The order of the levels of a charge with two screening lengths

In the continuum in three dimensions, H = −½∇² + V(r) in atomic units, with V(r) = −(30e^(−r) + 10e^(−4r))/r. A level's label starts with its number of radial nodes plus ℓ + 1. In what order do the lowest levels come, and how short a proof does each step have?

Bounds are rounded outwards (lower ones down, upper ones up), and each staircase's heights away from the curve that it bounds, sometimes with an extra margin. Gaps between levels come from the printed numbers.

At a fixed energy ε, w = √r times the radial function obeys w″ = Qw in the variable ln r, with Q = (ℓ + ½)² + 2r²(V − ε). By Sturm's theorem its zeros count the sector's levels below ε, and raising Q can only remove zeros. So a staircase above Q can prove that one level is below ε, and a staircase below Q that the next is above. The table lists consecutive levels from a validated integration, with the running number of states, not counting spin. It then gives the gap to the next level, between the middles of their intervals and relative to the lower one's binding energy, a separating ε, and the fewest steps found for the two staircases, with at most 60 each and round radii.

level | E between | states | gap | ε | steps
1s | −733.4 and −733.3 | 1 | 81% | −319 | 5 + 4
2s | −141.91 and −141.90 | 2 | 1.2% | – | none found
2p | −140.20 and −140.19 | 5 | 71% | −91 | 6 + 6
3s | −41.34 and −41.33 | 6 | 2.8% | – | none found
3p | −40.19 and −40.18 | 9 | 5.8% | – | none found
3d | −37.87 and −37.86 | 14 | 67% | −30 | 9 + 7
4s | −12.509 and −12.508 | 15 | 5.5% | – | none found
4p | −11.825 and −11.824 | 18 | 12% | – | none found
4d | −10.46 and −10.45 | 23 | – | – | –

On a step of height ±k², let a be k times its length in ln r. Then y = w′/w becomes k(y + k tanh a)/(k + y tanh a) for +k², and k(y − k tan a)/(k + y tan a) for −k². A finite first step starts w at y = k, and the last step adds a zero if it's entered with y < −k. A wall is an infinitely high step, which starts w at zero or ends the count. Each row gives the radius where a step ends, its height (proved in interval arithmetic), a, the new y and the zeros so far. The proof itself uses unrounded a and y.

For 1s < −319, Q = 0.25 + 638r² − 60r e^(−r) − 20r e^(−4r), and a staircase above Q must give at least one zero:
r | height | a | y | zeros
0.01 | 0.26 | – | 0.5099 | 0
0.023 | −0.47 | 0.5710 | 0.04703 | 0
0.081 | −1.18 | 1.368 | −4.317 | 0
0.16 | 6.72 | 1.765 | 3.282 | 1
∞ | wall | – | – | 1

For 2s > −319, Q = 0.25 + 638r² − 60r e^(−r) − 20r e^(−4r), and a staircase below Q must give at most one zero:
r | height | a | y | zeros
0.0028 | 0.03 | – | 0.1732 | 0
0.0105 | −0.51 | 0.9439 | −0.6089 | 0
0.125 | −1.84 | 3.360 | −1.010 | 1
∞ | 2.08 | – | k ≈ 1.442 | 1

For 2p < −91, Q = 2.25 + 182r² − 60r e^(−r) − 20r e^(−4r), and a staircase above Q must give at least one zero:
r | height | a | y | zeros
0.044 | 2.26 | – | 1.503 | 0
0.082 | −0.66 | 0.5057 | 0.5203 | 0
0.195 | −2.24 | 1.297 | −2.147 | 0
0.265 | 1 | 0.3067 | −5.117 | 0
0.44 | 18.97 | 2.208 | 5.895 | 1
∞ | wall | – | – | 1

For 3s > −91, Q = 0.25 + 182r² − 60r e^(−r) − 20r e^(−4r), and a staircase below Q must give at most two zeros:
r | height | a | y | zeros
0.00265 | 0.04 | – | 0.2000 | 0
0.0077 | −0.35 | 0.6310 | −0.1863 | 0
0.0175 | −1.06 | 0.8453 | −1.692 | 0
0.066 | −3.68 | 2.546 | −0.2465 | 1
0.31 | −5.09 | 3.490 | −1.110 | 2
∞ | 2.3 | – | k ≈ 1.517 | 2

For 3d < −30, Q = 6.25 + 60r² − 60r e^(−r) − 20r e^(−4r), and a staircase above Q must give at least one zero:
r | height | a | y | zeros
0.076 | 6.26 | – | 2.502 | 0
0.12 | 1.25 | 0.5107 | 1.475 | 0
0.16 | −0.75 | 0.2491 | 0.8754 | 0
0.205 | −2.08 | 0.3574 | 0.2745 | 0
0.34 | −3.05 | 0.8836 | −1.556 | 0
0.42 | −1.28 | 0.2391 | −2.754 | 0
0.53 | 3.12 | 0.4109 | −5.259 | 0
0.79 | 21.52 | 1.852 | 10.66 | 1
∞ | wall | – | – | 1

For 4s > −30, Q = 0.25 + 60r² − 60r e^(−r) − 20r e^(−4r), and a staircase below Q must give at most three zeros:
r | height | a | y | zeros
0.00235 | 0.06 | – | 0.2449 | 0
0.0076 | −0.35 | 0.6944 | −0.1842 | 0
0.018 | −1.13 | 0.9166 | −2.029 | 0
0.075 | −4.7 | 3.094 | −1.843 | 1
0.49 | −9.58 | 5.809 | −0.1959 | 3
0.67 | −4.74 | 0.6812 | −2.115 | 3
∞ | 5.69 | – | k ≈ 2.385 | 3